Sums of squares for the gap of a 6-state chain with a matrix-product ground state

On an infinite chain with the states |0⟩, |1⟩, |2⟩, |3⟩, |4⟩, |5⟩, Ω has amplitudes ⋯A(s₁)A(s₂)⋯, where
A(0) = [[0,2,0], [0,0,0], [0,0,0]]
A(1) = [[0,0,0], [2,0,0], [0,0,0]]
A(2) = [[0,0,0], [0,2,0], [0,0,1]]
A(3) = [[0,1,0], [0,0,−1], [0,0,0]]
A(4) = [[1,0,0], [0,1,0], [0,0,0]]
A(5) = [[0,0,0], [0,0,0], [0,1,0]]
In H = Σhᵢ, each h projects 2 adjacent sites on the kernel of their density matrix in Ω. Bound the bulk gap Δ.

All bounds are rounded outwards (lower ones down, upper ones up). The percentage width comes from the printed bounds, as does the percentage after “at least”, which is rounded down.

The entries of A(s₁)A(s₂) give the 2-site states that occur in Ω:
(1,1): 4|01⟩ + 2|31⟩ + |44⟩
(1,2): 4|02⟩ + 2|04⟩ + 2|32⟩ + |34⟩ + 2|40⟩ + |43⟩
(1,3): −2|03⟩ − |33⟩
(2,1): 2|14⟩ + 4|21⟩ + 2|41⟩
(2,2): 4|10⟩ + 2|13⟩ + 4|22⟩ + 2|24⟩ − |35⟩ + 2|42⟩ + |44⟩
(2,3): −2|23⟩ − |32⟩ − |43⟩
(3,1): 2|51⟩
(3,2): |25⟩ + 2|52⟩ + |54⟩
(3,3): |22⟩ − |53⟩
They span 9 of 36 dimensions. Products of length 2 span all 3×3 matrices and 3 sites have exactly 9 zero-energy states. So on any longer stretch those differ only by their end indices, and Ω is the infinite chain's only one. The range of h, split into the parts P that it does not mix, is the orthogonal complement, spanned by these vectors:
P₁: |00⟩; |05⟩; |11⟩; |12⟩; |15⟩; |20⟩; |30⟩; |45⟩; |50⟩; |55⟩
P₂: |13⟩ − |24⟩; |13⟩ − |42⟩; |10⟩ − |22⟩ − |53⟩; |10⟩ − |24⟩ − |42⟩; |01⟩ − 2|31⟩; |13⟩ + 2|35⟩; |13⟩ + |31⟩ − 2|44⟩
P₃: |04⟩ − |40⟩; |02⟩ − |04⟩ − |40⟩; |32⟩ − |34⟩ − |43⟩; |04⟩ − |32⟩ − |34⟩ + |43⟩; |23⟩ − |32⟩ + |34⟩ + |40⟩ − |43⟩
P₄: |03⟩ − 2|33⟩
P₅: |14⟩ − |41⟩; |14⟩ − |21⟩ + |41⟩
P₆: |25⟩ − |54⟩; |25⟩ − |52⟩ + |54⟩

The transfer map E(X) = ΣA(s)XA(s)ᵀ is [[1,5,0], [4,5,1], [0,1,1]] on X₁₁,X₂₂,X₃₃, [[1,−1], [0,2]] on X₁₂,X₂₃ (likewise transposed) and 0 on X₁₃ (likewise transposed). From (x + 2)x²(x − 1)³(x − 2)²(x − 8) = 0 its top eigenvalue is λ = 8, with left eigenvector L = diag(4, 7, 1) and right R = diag(5, 7, 1). The next in modulus is 2, so the correlation length is 0.721.

One site has density matrix [[112,0,0,56,0,0], [0,140,0,0,0,0], [0,0,197,0,98,0], [56,0,0,35,0,0], [0,0,98,0,69,0], [0,0,0,0,0,7]]/560. A single mode Σₓe^(ikx)(Oₓ − ⟨O⟩)Ω is orthogonal to Ω, so Δ is at most its energy f/S, where f and S are the Fourier sums over all x of ⟨O₀†HOₓ⟩ and of the connected Cₓ = ⟨O₀†Oₓ⟩. The 9 best distinct bounds from the |s⟩⟨t|, with k the best multiple of π/2 or π/3 for each O:
O | ⟨O⟩ | C₀, C₁, C₂ | f | k | S | Δ ≤
|0⟩⟨0| | 1/5 | 4/25, −1/25, 1/100 | 0.1776 − (2/57) cos k | π | 4/15 | 0.798
|1⟩⟨1| | 1/4 | 3/16, −1/16, 1/64 | 0.1597 − (5/96) cos k | π | 17/48 | 0.598
|1⟩⟨2| | 0 | 197/560, 0, 0 | 0.3874 − 0.07289 cos k | 0 | 197/560 | 0.895
|2⟩⟨5| | 0 | 1/80, 1/320, 1/1280 | 0.01363 + 0.002137 cos k | 0 | 1/48 | 0.757
|3⟩⟨2| | 0 | 197/560, 1/320, 1/1280 | 0.3097 − 0.1222 cos k | 0 | 121/336 | 0.521
|3⟩⟨4| | 0 | 69/560, 1/160, 1/1280 | 0.1426 − 0.03170 cos k | 0 | 11/80 | 0.807
|5⟩⟨2| | 0 | 197/560, 1/320, 1/1280 | 0.362 − 0.139 cos k | 0 | 121/336 | 0.620
|5⟩⟨4| | 0 | 69/560, 0, 0 | 0.1567 − 0.03580 cos k | 0 | 69/560 | 0.982
|5⟩⟨5| | 1/80 | 79/6400, −1/6400, 1/25600 | 0.01334 − (1/384) cos k | 0 | 0.01209 | 0.888
Optimizing a plane wave of one tensor B that replaces the A's on 1, 2 sites (45, 270 parameters, 0.2 s) gives Δ ≤ 0.3105, 0.3066 at k = 0.

Lower bounds. Let εₘ be the least nonzero level of m consecutive terms with open ends. Terms more than 1 apart commute, so their products are ≥ 0, and ‖h‖ ≤ 1. Squaring the block and adding its translates, as Knabe did, then gives Δ ≥ (mεₘ − 1)/(m − 1), which no length below makes positive. Gosset and Mozgunov's weights j(m + 1 − j) on the terms give (25/18)(ε₃ − 3/10) at m = 3. More flexibly, a semidefinite program makes Σᵢⱼhᵢhⱼ/(m − |i − j|) − γΣhᵢ/m + Y⊗1 − 1⊗Y ≥ 0 on the block, where Y acts on the excited states of m − 1 terms, within each class of strings that they connect. Over all translates Y cancels and only distant products are missing, so H² ≥ γH and Δ ≥ γ.
m | largest matrix | εₘ ≥ | Gosset–Mozgunov | unknowns in Y | γ | seconds
2 | 53 | 0.3664 | none | 60 | 0.213 | 0.2
3 | 294 | 0.3269 | 0.0373 | 3380 | 0.3022 | 25

What mattered at m = 2. Each version of that inequality is limited by a worst block state (uncertified), whose products at distance 0, 1, … add up to about the best γ, in units of its energy.
version | % of its energy in the leading parts of h | products by distance | γ
Y = 0 | P₄: 36, P₂: 31, P₁: 18, P₃: 15 | 1.000, −1.267 | none
full | P₂: 41, P₃: 29, P₁: 15, P₆: 9, the rest: 6 | 1.000, −0.787 | 0.213
The best trial state puts 30, 30, 37, 1, 2, <1% of its energy in P₁, P₂, P₃, P₄, P₅, P₆.

So 0.3022 ≤ Δ ≤ 0.3066, a width of 1.4% of the upper bound. The level ε₃ exceeds Δ by at least 6.6%. A ring of 5 sites has gap 0.307 (uncertified), but these bounds are for the infinite chain.